Driven two-photon Jaynes–Cummings model with a Stark term and a Kerr term: lowest level of a sector

A doublet (σz = ±1, σ₊ = σ₋† = |↑⟩⟨↓|) couples to an untruncated oscillator a. In units of a's quantum,
H = a†a + σz − 0.1σz a†a + 0.05a†²a² + 0.25(a²σ₊ + a†²σ₋) + 0.25(σ₊ + σ₋).
Enclose the lowest energy E among the states that H connects to |0,↓⟩ (no quanta).

Bounds are rounded outwards (lower ones down, upper ones up). Gaps, misses and percentage errors come from the printed numbers.

a²σ₊ annihilates |0,↓⟩, and σ₊ and a†²σ₋ alternately generate |0,↓⟩, |0,↑⟩, |2,↓⟩, |2,↑⟩, |4,↓⟩, …. In this chain d(n) = ⟨n|H|n⟩ and β(n) = ⟨n−1|H|n⟩², counting sites from 0.
|2j,↓⟩: d(2j) = 2j − 1 + 0.1(2j) + 0.05(2j)(2j−1) = 0.2j² + 2.1j − 1, β(2j) = 0.0625(2j)(2j−1).
|2j,↑⟩: d(2j+1) = 2j + 1 − 0.1(2j) + 0.05(2j)(2j−1) = 0.2j² + 1.7j + 1, β(2j+1) = 0.0625.
Thus d = −1, 1, 1.3, 2.9, 4, 5.2, 7.1, 7.9, … and β = 0, 0.0625, 0.125, 0.0625, 0.75, 0.0625, 1.875, 0.0625, ….

For any weight q > 0, a link can lower the energy by at most qψ(n)² + (β/q)ψ(n−1)², by a completed square. So H ≥ diag R, with R(n) = d(n) − q(n) − β(n+1)/q(n+1) and q(0) = 0. The weights q(2j) = 2j and q(2j+1) = 1.25 give
R(2j) = 0.2j² + 2.1j − 1 − 2j − 0.05 = 0.2j² + 0.1j − 1.05,
R(2j+1) = 0.2j² + 1.7j + 1 − 1.25 − 0.0625(2j+1) = 0.2j² + 1.575j − 0.3125.
So R = −1.05, −0.3125, −0.75, 1.4625, −0.05, … and E ≥ R(0) = −1.05.

Now keep sites 0 to 3 exact. For the tail, q(2j) = 2j and q(2j+1) = 1 give
R(2j) = 0.2j² + 2.1j − 1 − 2j − 0.0625 = 0.2j² + 0.1j − 1.0625,
R(2j+1) = 0.2j² + 1.7j + 1 − 1 − 0.0625(2j+1) = 0.2j² + 1.575j − 0.0625.
Beyond site 3, R(n) ≥ R(4) = −0.0625 ≥ x = −1.0318, so there the pivots of H − x, eliminated inwards by p(n) = d(n) − x − β(n+1)/p(n+1), are at least q(n). From q(4) = 4, rounding down:
p(3): 3.9318 − 0.75/4 → 3.7443
p(2): 2.3318 − 0.0625/3.7443 → 2.3151
p(1): 2.0318 − 0.125/2.3151 → 1.9778
p(0): 0.0318 − 0.0625/1.9778 → 0.0001
All are positive, so E ≥ −1.0318. The state ψ = (50, −6, 1) has Σψ² = 2537 and Σdψ² = −2500 + 36 + 1.3 = −2462.7, and the links subtract 2(300√0.0625 + 6√0.125) ≥ 154.24, so ⟨H⟩ ≤ (−2462.7 − 154.24)/2537 ≤ −1.0315.

The coupling lowers the level by S = d(0) − E ≈ 0.0316. Each row is a separate certificate, whose pivots keep more digits than the worked ones.
last site kept | lower (pivots) | upper (chain cut there) | gap/S | time
1 | −1.03174 | −1.03077 | 0.031 | 2 ms
2 | −1.031622 | −1.031597 | 7.9e-4 | 2 ms
3 | −1.03160387 | −1.03160357 | 9.5e-6 | 5 ms
4 | −1.0316038076 | −1.0316038045 | 9.8e-8 | 3 ms

The bound −1.05 misses by 58% of S, of which 64% is ⟨R⟩ − R(0) and 36% the dropped squares. Uncertified, ⟨a†a⟩ ≈ 7.37e-4 and ⟨σz⟩ ≈ −0.969.

Second-order perturbation theory about site 0 gives −1 − 0.0625/2 ≈ −1.0312500, which is too high by 1.1% of S. Fourth order adds (0.0625/2²)(0.0625/2 − 0.125/2.3) ≈ −0.0003609, and the sum, −1.0316109, is too low by 0.022% of S.

With the couplings scaled by λ, new round weights, and the miss and S taken from each row's upper bound:
λ | bound from the least R | E | its miss/S
0.25 | −1.00313 | [−1.00196, −1.00195] | 61%
0.5 | −1.01250 | [−1.00784, −1.00783] | 60%
1.5 | −1.0938 | [−1.0721, −1.0720] | 30%
2 | −1.2000 | [−1.1304, −1.1303] | 53%
3 | −1.3750 | [−1.3059, −1.3058] | 23%